3-state Potts model on the sodalite net, with J₁, J₂, J₃ and J₅

The infinite sodalite net has sites (2,1,0), (1,2,0), (2,0,1), (0,2,1), (1,0,2), (0,1,2), repeated with periods (2,2,2), (2,−2,2) and (−2,2,2), with metric R² = x² + y² + z². Each site has one of 3 colours s, and H = Σ J δ(sᵢ, sⱼ), counting each pair once, with couplings labelled by symmetry class.

class | R² | example | pairs per site
1 | 2 | (2,1,0) to (1,2,0) | 2
2 | 4 | (2,−1,0) to (2,1,0) | 1
3 | 6 | (1,2,0) to (2,0,1) | 4
5 | 10 | (−2,1,0) to (1,2,0) | 4

Bound the ground-state energy per site, E₀, for (J₁, J₂, J₃, J₅) = (12, 5, 1, −5), (20, 10, −7, −11), (−12, 1, −3, 10) and (4, 4, −1, 1).

With spatial averages P = ⟨δ(sᵢ, sⱼ)⟩, the energy per site is E = 2J₁P₁ + J₂P₂ + 4J₃P₃ + 4J₅P₅. An inequality that holds in every state of a small cluster can be averaged over all the cluster's symmetry images. That makes it a linear constraint on these moments in any configuration, periodic or not. Below, a, b, c, … are the values on a cluster's sites, in order, and brackets give the classes of their pairs. Each step adds a constraint that the last optimum violates, and minimizes E again. The steps were picked from a wider search, with the final certificate known.

For (12, 5, 1, −5), E = 24P₁ + 5P₂ + 4P₃ − 20P₅. Term by term, E ≥ −20 at the moments (P₁, P₂, P₃, P₅) = (0, 0, 0, 1).
On the triangle a (2,−1,0), b (1,2,0), c (3,2,0) [bc in class 2; ab, ac in 5], weights −1, 1, 1 give ⟨Σ N²⟩ = 3 + 2P₂ − 4P₅ ≥ 1, or L₁ = 1 + P₂ − 2P₅ ≥ 0. Here N is the total weight of the sites of one colour, and 3 integers with a given sum have the least Σ N² when as equal as possible. It was −1 at the last optimum; now linear programming gives E ≥ −15 at (0, 1, 0, 1).
On the triangle a (2,−1,0), b (2,1,0), c (1,2,0) [bc in 1; ab in 2; ac in 5], weights −1, 1, 1 give ⟨Σ N²⟩ = 3 + 2P₁ − 2P₂ − 2P₅ ≥ 1, or L₂ = 1 + P₁ − P₂ − P₅ ≥ 0. It was −1; now E ≥ −35/3 at (0, 1/3, 0, 2/3).
On a (2,−1,0), b (2,1,0), c (1,2,0), d (3,2,0) [bc, bd in 1; ab, cd in 2; ac, ad in 5], weights −1, 1, 1, 1 give ⟨Σ N²⟩ = 4 + 4P₁ − 4P₅ ≥ 1+1, or L₃ = 1 + 2P₁ − 2P₅ ≥ 0. It was −1/3; now E ≥ −10 at (0, 0, 0, 1/2).
On the tetrahedron a (2,0,−1), b (2,1,0), c (1,2,0), d (2,0,1) [ab, bc, bd in 1; ad in 2; ac, cd in 3], unit weights give ⟨Σ N²⟩ = 4 + 6P₁ + 2P₂ + 4P₃ ≥ 4+1+1, or L₄ = −1 + 3P₁ + P₂ + 2P₃ ≥ 0. It was −1; now E ≥ −8 at (0, 0, 1/2, 1/2).
On the square a (2,0,−1), b (2,−1,0), c (2,1,0), d (2,0,1) [ab, ac, bd, cd in 1; ad, bc in 2], unit weights give ⟨Σ N²⟩ = 4 + 8P₁ + 4P₂ ≥ 4+1+1, or L₅ = −1 + 4P₁ + 2P₂ ≥ 0. It was −1; now E ≥ −15/2 at (1/8, 1/4, 3/16, 5/8).
On a (2,0,−1), b (2,1,0), c (1,2,0), d (3,2,0), e (2,0,1) [ab, bc, bd, be in 1; ae, cd in 2; ac, ad, ce, de in 3], unit weights give ⟨Σ N²⟩ = 5 + 8P₁ + 4P₂ + 8P₃ ≥ 4+4+1, or L₆ = −1 + 2P₁ + P₂ + 2P₃ ≥ 0. It was −1/8; now E ≥ −29/4 at (1/8, 1/4, 1/4, 5/8).
The certificate is E + 29/4 = (3/2)L₁ + (17/2)L₃ + (3/4)L₅ + 2L₆, in which no term is negative. From above, a search of periodic cells suggests colour 1 at (2,0,−1), (0,2,−1), (1,0,2), (3,0,2), (0,1,2), (0,3,2); colour 2 at (2,−1,0), (1,2,0), (3,2,0), (0,2,1), (0,−1,2), (0,2,3); otherwise colour 3, with periods (2,2,2), (4,0,−4), (0,4,−4) (18-site cell). Per cell 6 of 36, 6 of 18, 12 of 72 and 48 of 72 pairs are alike, and the moments are (1/6, 1/3, 1/6, 2/3), so −29/4 ≤ E₀ ≤ −7. The gap, (3/4)·(1/3) = 1/4, comes from L₅ = 1/3. The search did not close it.
Relative to the ordering energy (a uniformly random configuration’s energy minus this one’s), 13/3 + 7 = 34/3, the gap went 115%, 71%, 41%, 26%, 8.8%, 4.4%, 2.2%, and dropping one constraint widens it to 8.8% (L₁), 21% (L₃), 8.8% (L₅) or 4.4% (L₆). The simpler choice of colour 1 where 3x + z ≡ 1, 7 mod 8; colour 2 for 2, 6; otherwise colour 3 (12-site cell) has moments (0, 2/3, 1/6, 1/3), so the certificate's nonzero terms are L₁ = 1, L₃ = 1/3 and L₅ = 1/3, and it lies (3/2)·1 + (17/2)·(1/3) + (3/4)·(1/3) = 55/12 above the lower bound.

For (20, 10, −7, −11), E = 40P₁ + 10P₂ − 28P₃ − 44P₅. With L₁ to L₆, E ≥ −48 at (1/8, 1/4, 1, 5/8).
On (1,−2,0), (2,1,0), (2,0,1) [bc in 1; ac in 3; ab in 5], weights −1, 1, 1 give ⟨Σ N²⟩ = 3 + 2P₁ − 2P₃ − 2P₅ ≥ 1, or L₇ = 1 + P₁ − P₃ − P₅ ≥ 0. It was −1/2; now E ≥ −34 at (1/8, 1/4, 1/2, 5/8).
On the tetrahedron a (2,0,−1), b (1,−2,0), c (2,1,0), d (2,0,1) [ac, cd in 1; ad in 2; ab, bd in 3; bc in 5], weights 1, −1, 1, 1 give ⟨Σ N²⟩ = 4 + 4P₁ + 2P₂ − 4P₃ − 2P₅ ≥ 1+1, or L₈ = 1 + 2P₁ + P₂ − 2P₃ − P₅ ≥ 0. It was −1/8; now E ≥ −100/3 at (1/6, 1/3, 1/2, 2/3).
On a (2,0,−1), b (2,−1,0), c (1,2,0), d (3,2,0), e (2,0,1) [ab, be in 1; ae, cd in 2; ac, ad, ce, de in 3; bc, bd in 5], weights 1, 1, −1, −1, 1 give ⟨Σ N²⟩ = 5 + 4P₁ + 4P₂ − 8P₃ − 4P₅ ≥ 1, or L₉ = 1 + P₁ + P₂ − 2P₃ − P₅ ≥ 0. It was −1/6; now E ≥ −32 at (1/4, 1/2, 1/2, 3/4).
The certificate is E + 32 = 2L₁ + 6L₂ + 10L₃ + 14L₉. Take colour 1 at (1,0,−2), (2,0,−1), (0,2,−1), (1,−2,0), (−2,1,0), (3,2,0), (2,3,0), (2,0,1), (0,2,1), (0,−1,2), (3,0,2), (0,1,2); otherwise colour 2, with periods (4,4,0), (4,0,4), (0,4,4) (24-site cell). Per cell 12 of 48, 12 of 24, 48 of 96 and 72 of 96 pairs are alike, which matches the optimum, so E₀ = −32.
Relative to the ordering energy, −22/3 + 32 = 74/3, the gap went 65%, 8.1%, 5.4%, 0, and dropping one constraint reopens it to 4.1% (L₁), 10% (L₃) or 5.4% (L₉). Dropping just L₂ costs nothing. For general couplings the multipliers are −J₁ − 2J₅ on L₁, −J₁ − J₂ − 2J₃ − 2J₅ on L₂, (3J₁ + J₂ + 4J₃ + 2J₅)/2 on L₃ and −2J₃ on L₉. Varying J₃ alone, the proof holds for −12 ≤ J₃ ≤ −4. Below −12 the structure is beaten by colour 1 everywhere, with moments (1, 1, 1, 1).

For (−12, 1, −3, 10), E = −24P₁ + P₂ − 12P₃ + 40P₅. With L₁ to L₉, E ≥ −36 at (1, 0, 1, 0).
On the sites of L₇, weights 1, 1, −1 give ⟨Σ N²⟩ = 3 − 2P₁ − 2P₃ + 2P₅ ≥ 1, or L₁₀ = 1 − P₁ − P₃ + P₅ ≥ 0. It was −1; now E ≥ −24 at (1, 0, 0, 0).
On (2,−1,0), (2,1,0), (2,0,1) [ac, bc in 1; ab in 2], weights 1, 1, −1 give ⟨Σ N²⟩ = 3 − 4P₁ + 2P₂ ≥ 1, or L₁₁ = 1 − 2P₁ + P₂ ≥ 0. It was −1; now E ≥ −23 at (1, 1, 0, 0).
On the sites of L₂, weights 1, −1, 1 give ⟨Σ N²⟩ = 3 − 2P₁ − 2P₂ + 2P₅ ≥ 1, or L₁₂ = 1 − P₁ − P₂ + P₅ ≥ 0. It was −1; now E ≥ −59/3 at (2/3, 1/3, 1/3, 0).
On the sites of L₃, weights 1, −1, 1, 1 give ⟨Σ N²⟩ = 4 − 4P₁ + 4P₅ ≥ 1+1, or L₁₃ = 1 − 2P₁ + 2P₅ ≥ 0. It was −1/3; now E ≥ −18 at (1/2, 0, 1/2, 0).
On the tetrahedron a (2,−1,0), b (1,2,0), c (3,2,0), d (2,0,1) [ad in 1; bc in 2; bd, cd in 3; ab, ac in 5], weights 1, 1, 1, −1 give ⟨Σ N²⟩ = 4 − 2P₁ + 2P₂ − 4P₃ + 4P₅ ≥ 1+1, or L₁₄ = 1 − P₁ + P₂ − 2P₃ + 2P₅ ≥ 0. It was −1/2; now E ≥ −35/2 at (1/2, 1/2, 1/2, 0).
On a (2,0,−1), b (2,−1,0), c (1,2,0), d (2,3,0), e (2,0,1), with [ab] for δ(a, b), add these lines, whose means follow the arrows:
  −([ab] + [be]) − 2[cd] → −4P₁
  [ae] → P₂
  −2([ac] + [ce]) → −4P₃
  2([ad] + [bc] + [de]) → 6P₅
Over 3⁵ states the least sum is −3, so L₁₅ = 3 − 4P₁ + P₂ − 4P₃ + 6P₅ ≥ 0. It was −1/2; now E ≥ −16 at (1/2, 1/2, 3/8, 0).
On a (2,0,−1), b (2,−3,0), c (1,−2,0), d (2,1,0), e (2,3,0), f (2,0,1), add:
  −([ad] + [bc] + [df]) → −3P₁
  [af] − [de] → 0, in class 2
  −([ac] + [cf]) → −2P₃
  [ab] + [ae] + [bf] + [cd] + [ef] → 5P₅
Over 3⁶ states the least sum is −2, so L₁₆ = 2 − 3P₁ − 2P₃ + 5P₅ ≥ 0. It was −1/4; now E ≥ −15 at (1/2, 0, 1/4, 0).
The certificate is E + 15 = 4L₁₃ + L₁₄ + 5L₁₆ + 5P₅. Take colour 1 where x + y + z ≡ 0 mod 3; colour 2 for 1; otherwise colour 3 (18-site cell). Per cell 18 of 36, 0 of 18, 18 of 72 and 0 of 72 pairs are alike, which matches the optimum, so E₀ = −15.
Relative to the ordering energy, 5/3 + 15 = 50/3, the gap went 126%, 54%, 48%, 28%, 18%, 15%, 6.0%, 0, and dropping one constraint reopens it to 4.0% (L₁₃) or 6.0% (L₁₆). Dropping just L₁₄ costs nothing. As P₃ = 1/4 + (3/4)L₁₃ − (1/2)L₁₆ + P₅, any configuration within ε of E₀ has 1/4 − (1/10)ε ≤ P₃ ≤ 1/4 + (1/5)ε.

For (4, 4, −1, 1), E = 8P₁ + 4P₂ − 4P₃ + 4P₅. With L₁ to L₁₆, E ≥ −1 at (0, 1/2, 3/4, 0).
The certificate is E + 1 = L₅ + 2L₉ + 2P₁ + 6P₅. Take colour 1 at (3,2,0), (2,0,1), (0,1,2); colour 2 at (1,2,0), (0,3,2), (2,0,3); otherwise colour 3, with periods (4,0,0), (0,4,0), (0,0,4) (12-site cell). Per cell 0 of 24, 6 of 12, 36 of 48 and 0 of 48 pairs are alike, which matches the optimum, so E₀ = −1.
Relative to the ordering energy, 4 + 1 = 5, dropping one constraint reopens the gap to 20% (L₅). Dropping just L₉ costs nothing. For general couplings the multipliers are (J₂ + 2J₃)/2 on L₅, −2J₃ on L₉, 2J₁ − 2J₂ − 2J₃ on P₁ and 4J₅ − 2J₃ on P₅. Varying J₂ alone, the proof holds for 2 ≤ J₂ ≤ 5. Below 2 the structure is beaten by colour 1 at (1,2,0), (3,2,0), (2,0,1), (0,1,2), (0,3,2), (2,0,3); otherwise colour 2, with periods (4,0,0), (0,4,0), (0,0,4) (12-site cell), with moments (0, 1, 1, 0).

The searches whose results were kept took 0.2 s, with candidate clusters and inequalities already listed.